A quantum dot of 17 unit cubes in two layers

Layer 1:
· · A ·
B C D E
F G H ·
· I J ·

Layer 2:
· · · ·
K L M ·
N O P ·
· Q · ·

Layers are stacked along z, with x to the right and y up the page. Bound the lowest eigenvalue λ of the continuum −∇² in the union of A to Q, with ψ = 0 on its surface. Then bound the probabilities of some well-occupied cubes.

Bounds, including those on probabilities, are rounded outwards (lower ones down, upper ones up). Gaps and the probabilities' ranges come from the printed bounds.

Enlarging the dot lowers λ, so the enclosing 4×4×2 box gives λ ≥ π²(1/16 + 1/16 + 1/4) ≥ 3.701. The ball of the same volume 17, with a radius just under 1.5951, lies lower too (Faber–Krahn), so λ ≥ π²/1.5951² ≥ 3.879. Along a wall-to-wall chord of length ℓ, the kinetic energy is at least π²/ℓ² per unit probability. Summed over the axis-parallel chords through a point, 1/ℓ² is 1/16 + 1/16 + 1/4 = 3/8 in D; 1/16 + 1/9 + 1/4 = 61/144 in C and H; 1/9 + 1/9 + 1/4 = 17/36 in G, L and O; 1/16 + 1/4 + 1/4 = 9/16 in B; 1/9 + 1/4 + 1/4 = 11/18 in F, I, K, M, N and P; 1/16 + 1/4 + 1 = 21/16 in J; and no less in A, E and Q. So λ ≥ 3π²/8 ≥ 3.701.

A plane section, which costs at least its own lowest level (certified separately), can replace two of the chords. Each cube then pays for its section and for the chord normal to it.

normal | sections and their lower bounds | a cheapest cube | λ ≥
x | CGILOQ 3.56; ADHJMP 4.48; BFKN 4.93; E 19.73 | C: 3.56 + π²/16 | 4.17
y | BCDEKLM 3.49; FGHNOP 3.56; IJQ 9.58; A 19.73 | D: 3.49 + π²/16 | 4.10
z | ABCDEFGHIJ 2.60; KLMNOPQ 3.26 | B: 2.60 + π²/4 | 5.06

The inscribed 3×2×2 box BCDFGHKLMNOP gives λ ≤ 11π²/18 ≤ 6.032. A better trial state mixes the normalized ground states of three boxes, each extended by zero: u₁ on BCDFGHKLMNOP (3×2×2, level 6.032), u₂ on CDGHIJ (2×3×1, level 13.44) and u₃ on CGILOQ (1×3×2, level 13.44). Where they overlap, (∫uᵢuⱼ, ∫∇uᵢ·∇uⱼ) is (0.394, 1.84) for u₁u₂; (0.580, 2.71) for u₁u₃; (0.360, 2.18) for u₂u₃. These are rounded to the safe side, and ψ = 20u₁ + u₂ + 2u₃ has ∫ψ² ≥ 468.6 and ∫|∇ψ|² ≤ 2779.12, so λ ≤ 5.931.

Hersch's method gives each shared face its own number p, and adds p∫ψ² over that face to the energy on one side and −p∫ψ² on the other, which changes nothing in total. Each cube then separates into intervals with these Robin coefficients at their ends (∞ at walls), and λ is at least the lowest cube's level. The table gives each interval's two coefficients and its ground state, with rounded constants and coordinates measured within the cube, and adds up the exact levels, each rounded down.

cube | x ends: ground state | y | z | level ≥
A | (∞, ∞): sin(πx) | (−3.7, ∞): sinh(3.70(1−y)) | (∞, ∞): sin(πz) | 9.86 − 13.66 + 9.86 = 6.06
B | (∞, −0.6): sin(1.05x) | (−0.3, ∞): sin(1.35(1−y)) | (∞, 0): sin(πz/2) | 1.10 + 1.82 + 2.46 = 5.38
C | (0.6, 0.3): cos(0.905x − 0.59) | (−0.2, ∞): sin(1.43(1−y)) | (∞, 0): sin(πz/2) | 0.81 + 2.05 + 2.46 = 5.32
D | (−0.3, 3.7): sin(1.02(1−x) + 0.27) | (−0.1, 3.7): sin(1.18(1−y) + 0.31) | (∞, 0.3): sin(1.74z) | 1.03 + 1.38 + 3.03 = 5.44
E | (−3.7, ∞): sinh(3.70(1−x)) | (∞, ∞): sin(πy) | (∞, ∞): sin(πz) | −13.66 + 9.86 + 9.86 = 6.06
F | (∞, −1): x | (∞, 0.3): sin(1.74y) | (∞, 0): sin(πz/2) | 3.03 + 2.46 = 5.49
G | (1, 0.6): cos(1.18x − 0.70) | (1.8, 0.2): sin(1.17y + 0.57) | (∞, 0.1): sin(1.63z) | 1.38 + 1.35 + 2.66 = 5.39
H | (−0.6, ∞): sin(1.05(1−x)) | (1.8, 0.1): sin(1.11y + 0.55) | (∞, 0.3): sin(1.74z) | 1.10 + 1.22 + 3.03 = 5.35
I | (∞, 1.4): sin(2.15x) | (∞, −1.8): sinh(1.68y) | (∞, 0.7): sin(1.92z) | 4.61 − 2.82 + 3.68 = 5.47
J | (−1.4, ∞): sinh(1.14(1−x)) | (∞, −1.8): sinh(1.68y) | (∞, ∞): sin(πz) | −1.31 − 2.82 + 9.86 = 5.73
K | (∞, −0.6): sin(1.05x) | (−0.3, ∞): sin(1.35(1−y)) | (0, ∞): cos(πz/2) | 1.10 + 1.82 + 2.46 = 5.38
L | (0.6, 0.3): cos(0.905x − 0.59) | (−0.2, ∞): sin(1.43(1−y)) | (0, ∞): cos(πz/2) | 0.81 + 2.05 + 2.46 = 5.32
M | (−0.3, ∞): sin(1.35(1−x)) | (−0.3, ∞): sin(1.35(1−y)) | (−0.3, ∞): sin(1.35(1−z)) | 1.82 + 1.82 + 1.82 = 5.46
N | (∞, −1): x | (∞, 0.3): sin(1.74y) | (0, ∞): cos(πz/2) | 3.03 + 2.46 = 5.49
O | (1, 0.8): cos(1.25x − 0.68) | (2.3, 0.2): sin(1.24y + 0.49) | (−0.1, ∞): sin(1.50(1−z)) | 1.55 + 1.53 + 2.26 = 5.34
P | (−0.8, ∞): sin(0.759(1−x)) | (∞, 0.3): sin(1.74y) | (−0.3, ∞): sin(1.35(1−z)) | 0.57 + 3.03 + 1.82 = 5.42
Q | (∞, ∞): sin(πx) | (∞, −2.3): sinh(2.25y) | (−0.7, ∞): sin(0.921(1−z)) | 9.86 − 5.06 + 0.84 = 5.64

Hence λ ≥ 5.32, set by C and L, which beats the planes' 5.06. Subdividing tightens this. Each row below uses the optimal p on its grid for the lower bound, and Rayleigh–Ritz with piecewise triquadratic functions for the upper one. Graded parts grow as 1:3:5 from both ends.

parts per side | numbers p | functions | lower | upper | gap/upper | time
1 | 27 | 59 | 5.40 | 5.69 | 5.1% | 8 ms
2 equal | 312 | 743 | 5.46 | 5.63 | 3.0% | 50 ms
4 equal | 2880 | 7247 | 5.528 | 5.605 | 1.4% | 0.9 s
4 graded | 2880 | 7247 | 5.549 | 5.600 | 0.91% | 0.7 s
6 graded | 10152 | 26039 | 5.570 | 5.597 | 0.48% | 8.6 s

Add a potential ±v where the ground state has probability P. As a trial state it gives λ(±v) ≤ λ ± vP, so with λ ≤ 5.597, Hersch's lower bounds on λ(+v) and λ(−v) confine P.

place | v | λ(+v) ≥ | λ(−v) ≥ | proved range of P | best trial state
G | 2 | 5.886 | 5.121 | 14.4% to 23.8% | 18.8%
O | 2 | 5.862 | 5.151 | 13.2% to 22.3% | 17.4%
C | 2 | 5.768 | 5.269 | 8.5% to 16.4% | 12.6%